An expectation value from energy bounds for a quadratic potential with a 1/r⁴ core in three dimensions

(a) A particle in three dimensions has H = −∇² + V with V = r² + 2/r⁴ (ħ²/2m = 1). E₀ is its lowest energy. Enclose ⟨r²⟩₀, the average in the eigenstate of energy E₀.
(b) E₀ is its lowest energy with angular momentum ℓ = 3. The rest is as in (a).

Bounds are rounded outwards (lower ones down, upper ones up). Gaps and percentages come from the rounded numbers as printed.

(a) The ground state has no node, so work among radial states. Here ∇²ψ = ψ″ + 2ψ′/r, with weight r².

If H + λO ≥ e, then E₀ + λ⟨O⟩₀ ≥ e. With an upper bound on E₀, each sign of λ bounds ⟨O⟩₀ from one side. Here O = r². Take ψ = φ = r^(9/2) e^(−15r/4), so that ψ′/φ = 9/(2r) − 15/4. Averaging over the normalized φ², ⟨rⁿ⁺¹⟩/⟨rⁿ⟩ = 2(n + 12)/15, so ⟨1/r⁴⟩ = 1125/2816, ⟨1/r²⟩ = 45/88, ⟨1/r⟩ = 15/22 and ⟨r²⟩ = 208/75. Then
  kinetic = ⟨225/16 − 135/(4r) + 81/(4r²)⟩ = 225/16 − 2025/88 + 3645/352 = 45/32
  potential = ⟨r² + 2/r⁴⟩ = 208/75 + 1125/1408 = 377239/105600
and E₀ ≤ 45/32 + 377239/105600 < 4.979. That decimal is used below.

For real W(r), integrating ‖ψ′ + Wψ‖² by parts gives H = A†A + U, with A = d/dr + W and U = V + div W − W², where div W = W′ + 2W/r (it is enough to treat ψ that vanish near r = 0). As A†A ≥ 0, H ≥ inf U, and a number lies under U if the difference can be written with no negative term.

With λ = 1/4, V becomes 5r²/4 + 2/r⁴. For W = 14r/15 − 7/(5r²),
  div W = 14/5 and W² = 196r²/225 − 196/(75r) + 49/(25r⁴)
  U = 341r²/900 + 14/5 + 196/(75r) + 1/(25r⁴)
  r⁴(U − 43/8) = 341r⁶/900 − 103r⁴/40 + 196r³/75 + 1/25 = r(r − 3/2)²[(147/6400)(r − 8/21)² + 341r³/900 + 21383r²/19200] + (79/1600)(r − 6/79)² + 251/6320 ≥ 0
so H + (1/4)O ≥ 43/8 > 5.37. Hence ⟨O⟩₀ ≥ (43/8 − 4.979)/(1/4) = 198/125 > 1.58.

With λ = −1/4, V becomes 3r²/4 + 2/r⁴. For W = 21r/25 − 49/(100r) − 28/(25r²),
  div W = 63/25 − 49/(100r²) and W² = 441r²/625 − 1029/1250 − 1176/(625r) + 2401/(10000r²) + 686/(625r³) + 784/(625r⁴)
  U = 111r²/2500 + 4179/1250 + 1176/(625r) − 7301/(10000r²) − 686/(625r³) + 466/(625r⁴)
  r⁴(U − 837/200) = 111r⁶/2500 − 4209r⁴/5000 + 1176r³/625 − 7301r²/10000 − 686r/625 + 466/625 = (r − 1)²[(r − 2)²(111r²/2500 + 333r/1250 + 12373/70000) + 37r²/14000 + 149r/8750] + (1587/70000)(r − 30/23)² ≥ 0
so H − (1/4)O ≥ 837/200 > 4.18. Hence ⟨O⟩₀ ≤ (837/200 − 4.979)/(−1/4) = 397/125 < 3.18.

So 1.58 ≤ ⟨r²⟩₀ ≤ 3.18, a gap of 99.4% of the observable's standard deviation (1.61). Numerically (uncertified) ⟨r²⟩₀ ≈ 2.861. On the same scale the lower bound misses it by 80%, and the upper by 20%.

(b) Writing ψ = r³Yf(r), with Y a spherical harmonic, makes f a radial function in 9 dimensions, with ∇²f = f″ + 8f′/r and weight r⁸.

Take f = φ = r^(1/4) e^(−r²/2), so that f′/φ = 1/(4r) − r. Averaging over the normalized φ², ⟨rⁿ⁺²⟩/⟨rⁿ⟩ = (2n + 19)/4, so ⟨1/r⁴⟩ = 16/165, ⟨1/r²⟩ = 4/15 and ⟨r²⟩ = 19/4. Then
  kinetic = ⟨r² − 1/2 + 1/(16r²)⟩ = 19/4 − 1/2 + 1/60 = 64/15
  potential = ⟨r² + 2/r⁴⟩ = 19/4 + 32/165 = 3263/660
and E₀ ≤ 64/15 + 3263/660 = 6079/660 < 9.211. That decimal is used below.

For real W(r), integrating ‖f′ + Wf‖² by parts gives H = A†A + U, with A = d/dr + W and U = V + div W − W², where div W = W′ + 8W/r (it is enough to treat f that vanish near r = 0).

With λ = 1/5, V becomes 6r²/5 + 2/r⁴. For W = 13r/12,
  div W = 39/4 and W² = 169r²/144
  U = 19r²/720 + 39/4 + 2/r⁴
  r⁴(U − 955/96) = 19r⁶/720 − 19r⁴/96 + 2 = (r² − 5)²(19r²/720 + 19/288) + 101/288 ≥ 0
so H + (1/5)O ≥ 955/96 > 9.94. Hence ⟨O⟩₀ ≥ (955/96 − 9.211)/(1/5) = 8843/2400 > 3.68.

With λ = −1/5, V becomes 4r²/5 + 2/r⁴. For W = 7r/8,
  div W = 63/8 and W² = 49r²/64
  U = 11r²/320 + 63/8 + 2/r⁴
  r⁴(U − 65/8) = 11r⁶/320 − r⁴/4 + 2 = (r² − 5)²(11r²/320 + 47/768) + (25/768)(r² − 19/5)² ≥ 0
so H − (1/5)O ≥ 65/8 > 8.12. Hence ⟨O⟩₀ ≤ (65/8 − 9.211)/(−1/5) = 543/100 = 5.43.

So 3.68 ≤ ⟨r²⟩₀ ≤ 5.43, a gap of 81% of the observable's standard deviation (2.15). Numerically (uncertified) ⟨r²⟩₀ ≈ 4.700. On the same scale the lower bound misses it by 47%, and the upper by 34%.